Two-sided bounds on the π ionization energies of picolinic acid

Picolinic acid, C₆H₅NO₂, has the SMILES OC(=O)c1ccccn1, whose order numbers its heavy atoms. It is held planar, with these (y, z) in Å: O1 (1.19, 2.69), C2 (−0.02, 2.09), O3 (−1.07, 2.71), C4 (0.05, 0.59), C5 (−1.16, −0.12), C6 (−1.10, −1.51), C7 (0.15, −2.13), C8 (1.29, −1.33), N9 (1.26, 0.01), H on O1 (1.00, 3.65). The other hydrogens lie on the outer bisectors, with C–H = 1.09 Å. Ĥ is the Coulomb Hamiltonian of 8 of its 10 valence π electrons (56 electrons in all are frozen) in 8 orbitals: π₂² π₃² π₄² π₅² of Hartree–Fock (RHF) in 6-31G, and the 4 virtual π combinations closest to the STO-3G space. Its rounded integrals define a finite-basis problem, not the continuum one. Energies are in eV, with totals counted from E(RHF) = −434.110 Eh. The Fock levels are π₂ −15.15 (22% on N9), π₃ −13.16 (48% on O3), π₄ −10.85 (37% on C6), π₅ −10.05, π₆ 3.61 (20% on C2), π₇ 5.17 (31% on C8), π₈ 7.55 (36% on C2) and π₉ 11.67 (19% on C4). Percentages are uncertified weights of orbitals on atoms and, below, of vectors in excitations i → a of the RHF determinant (only the largest are listed).

ψ is the lowest of 1764 ¹A′ states (in Cs). Bound the vertical ionization energies I₁ ≤ I₂ ≤ …, counted within each symmetry, to ²A″ states of C₆H₅NO₂⁺ in the same orbitals, with trial spaces of up to n + 1 holes and n particles (1h, 2h1p, …) and sharp floors under higher levels. Bounds are rounded outwards. Widths are taken from the printed bounds; other table entries, intermediate steps and diagnostics use unrounded values.

As exceptions, the intervals for I + ε and comparisons between bounds come from the printed numbers. In the tables, the Ritz value θ₁ is an upper bound, and so is rounded up.

A converged Temple bound fixes ψ's energy at −2.3480. Counted from there, Ritz values θ_j are upper bounds on I_j. Let W be the Gram matrix of their residuals, with W₁₁ = σ₁². Let β_m be level m + 1, rounded down after an untimed diagonalization and proved by a Cholesky factorization, so that I_(m+1) ≥ β_m. If θ_m < β_m, the eigenvalues of the m×m matrix θ_j δ_jk − W_jk/√((β_m − θ_j)(β_m − θ_k)) are lower bounds on I₁ to I_m (Lehmann; Temple for m = 1).

²A″ has 2352 states, beginning with 88% π₅ hole, 87% π₄ hole, 78% π₃ hole and 68% π₂ hole, and β₁ = 10.76, β₂ = 12.64 and β₃ = 13.75. The bare π₅ hole has θ = 10.053 + 2.348, and 23% of its variance is from 2h1p terms; its largest part is 7.7% π₄² π₅ → π₇². At 3h2p, θ₁ = 10.241, θ₂ = 10.920, W₁₁ = 5.170, W₂₂ = 5.646 and |W₁₂| = 0.1005. Temple gives I₁ ≥ 10.241 − 5.170/(10.76 − 10.241) ≈ 0.27. For m = 2 the diagonal is 10.241 − 5.170/2.399 = 8.09 and 10.920 − 5.646/1.720 = 7.64, and the coupling 0.1005/√(2.399×1.720) = 0.0495, so I₁ ≥ 7.63 and I₂ ≥ 8.09.
space | size | ms | θ₁ | σ₁ | I₁ ≥ (m = 1) | I₁ ≥ (m = 2) | I₁ ≥ (m = 3) | I₂ without β₁ | I₃ without β₂
1h | 4 | 14 | 12.41 | 6.76 | – | – | – | ≤ 13.20 | ≤ 15.51
2h1p | 68 | 9 | 11.66 | 5.96 | – | −81.30 | – | [−24.51, 12.28] | ≤ 14.49
3h2p | 412 | 15 | 10.25 | 2.27 | 0.27 | 7.63 | 3.64 | [8.77, 10.93] | [8.93, 12.90]
4h3p | 1176 | 170 | 10.16 | 1.55 | 6.13 | 9.18 | 9.48 | [9.66, 10.83] | [10.02, 12.73]
5h4p | 1940 | 620 | 10.109 | 0.343 | 9.928 | 10.061 | 10.076 | [10.724, 10.770] | [12.46, 12.66]
6h5p | 2284 | 1000 | 10.1069 | 0.170 | 10.0625 | 10.0954 | 10.0988 | [10.7587, 10.7683] | [12.609, 12.648]
At 4h3p, m = 3 is 5.9 times as tight as Temple.

The best bounds, including those from β, compare with Koopmans' theorem (ε is the Fock level, as rounded) as follows, for the distinct tabulated levels enclosed to within 2 eV:
state | largest part | I | width/I | Koopmans' −ε | I + ε
1 ²A″ | 88% π₅ hole | [10.0988, 10.1069] | 0.080% | 10.05 | [0.0488, 0.0569]
2 ²A″ | 87% π₄ hole | [10.76, 10.7683] | 0.077% | 10.85 | [−0.0900, −0.0817]
3 ²A″ | 78% π₃ hole | [12.64, 12.648] | 0.063% | 13.16 | [−0.520, −0.512]